Is there a gap in a four-state chain with the moves 02 ↔ 11 ↔ 20 and 03 ↔ 12 ↔ 30?

Each site of an infinite chain has the states |0⟩, |1⟩, |2⟩, |3⟩, and H = Σhᵢ, where hᵢ acts on 2 consecutive sites as P₁ + P₂, with orthogonal projectors on
P₁: |02⟩ − 2|11⟩ − |20⟩
P₂: |03⟩ − 2|12⟩ − |30⟩
Bound Δ, the infimum of the positive spectrum over all finite defects and domain walls between zero-energy states.

All bounds are rounded outwards (lower ones down, upper ones up). The percentage width comes from the printed bounds, as does the percentage after “at least”, which is rounded down.

The moves conserve the count N(1) + 2N(2) + 3N(3). Up to period 3, the repeating patterns on which no term acts are 0, 2, 3, 01, 13, 23, 001, 132, 133, 223 and 233.

Upper bounds. H maps a finite defect in such patterns only to other shapes and positions of it, and any positive level among these is at least Δ (z is the Bloch phase per step, tried at ±1). A search of hundreds of defects for low levels gave these examples:
- …000 2 000… and …000 11 000… form a closed class, which travels in steps of 1. On it 6H = [[2−z−z⁻¹,−2+2z⁻¹], [−2+2z,4]]. At z = 1 there is 1 zero mode, and the next level is 2/3.
- …222 0 222… reaches more than 1000 shapes. Keeping 3, 10, 40, 200, 1000 of them, always adding the narrowest neighbour (widths up to 3, 5, 8, 12, 15), and minimizing ⟨H²⟩/⟨H⟩, which ignores zero modes, gives Δ ≤ 0.147, 0.110, 0.0994, 0.0950, 0.0929, the last at z = 1.

On 3 sites, h₁+h₂ splits the strings on which it acts into connected classes:
002 011 020 110 200 (and 3 more with this spectrum): [[1,−2,−1,0,0], [−2,4,2,0,0], [−1,2,2,−2,−1], [0,0,−2,4,2], [0,0,−1,2,1]]/6, eigenvalues 0 (×3), 5/6, 7/6
the 9 strings connected to 003: characteristic polynomial x⁵(324x⁴ − 1296x³ + 1755x² − 918x + 139), eigenvalues 0 (×5), 0.251, 0.852, 1.15, 1.75
022 103 112 130 202 211 220: [[1,0,−2,0,−1,0,0], [0,1,−2,−1,0,0,0], [−2,−2,8,2,2,0,0], [0,−1,2,1,0,0,0], [−1,0,2,0,2,−2,−1], [0,0,0,0,−2,4,2], [0,0,0,0,−1,2,1]]/6, characteristic polynomial x⁴(x − 1)(36x² − 72x + 19), eigenvalues 0 (×4), (6 − √17)/6, 1, (6 + √17)/6
031 121 301: [[1,−2,−1], [−2,4,2], [−1,2,1]]/6, eigenvalues 0 (×2), 1

Lower bounds. Let εₘ be the least nonzero level of m consecutive terms with open ends. Terms more than 1 apart commute, so their products are ≥ 0, and ‖h‖ ≤ 1. Squaring the block and adding its translates, as Knabe did, then gives Δ ≥ (mεₘ − 1)/(m − 1), which no length below makes positive. More flexibly, a semidefinite program makes Σᵢⱼhᵢhⱼ/(m − |i − j|) − γΣhᵢ/m + Y⊗1 − 1⊗Y ≥ 0 on the block, where Y acts on the excited states of m − 1 terms, within each class of strings that they connect. Over all translates Y cancels and only distant products are missing, so H² ≥ γH and Δ ≥ γ.
m | largest matrix | εₘ ≥ | in the class of | unknowns in Y | γ | seconds
2 | 9 | 0.2507 | 003 | 2 | fails (≈ −0.48) | 0.02
3 | 35 | 0.1566 | 0022 | 29 | fails (≈ −0.042) | 0.04
4 | 140 | 0.1201 | 00023 | 494 | 0.0316 | 0.6

What mattered at m = 4. Each version of that inequality is limited by a worst block state (uncertified), whose products at distance 0, 1, … add up to about the best γ, in units of its energy. With Y = 0 it has 16, 32, 34, 18% of its energy on successive terms, whereas Y forces equal shares.
version | % of its energy in the leading parts of h | products by distance | γ
Y = 0 | P₁: 81, P₂: 19 | 1.000, −1.209, 0.066, 0.001 | none
no products beyond distance 1 | P₁: 85, P₂: 15 | 1.000, −1.209 | none
full | P₁: 79, P₂: 21 | 1.0000, −1.0388, 0.0689, 0.0015 | 0.0316

So 0.0316 ≤ Δ ≤ 0.0929, a width of 66% of the upper bound. The level ε₄ exceeds Δ by at least 29%.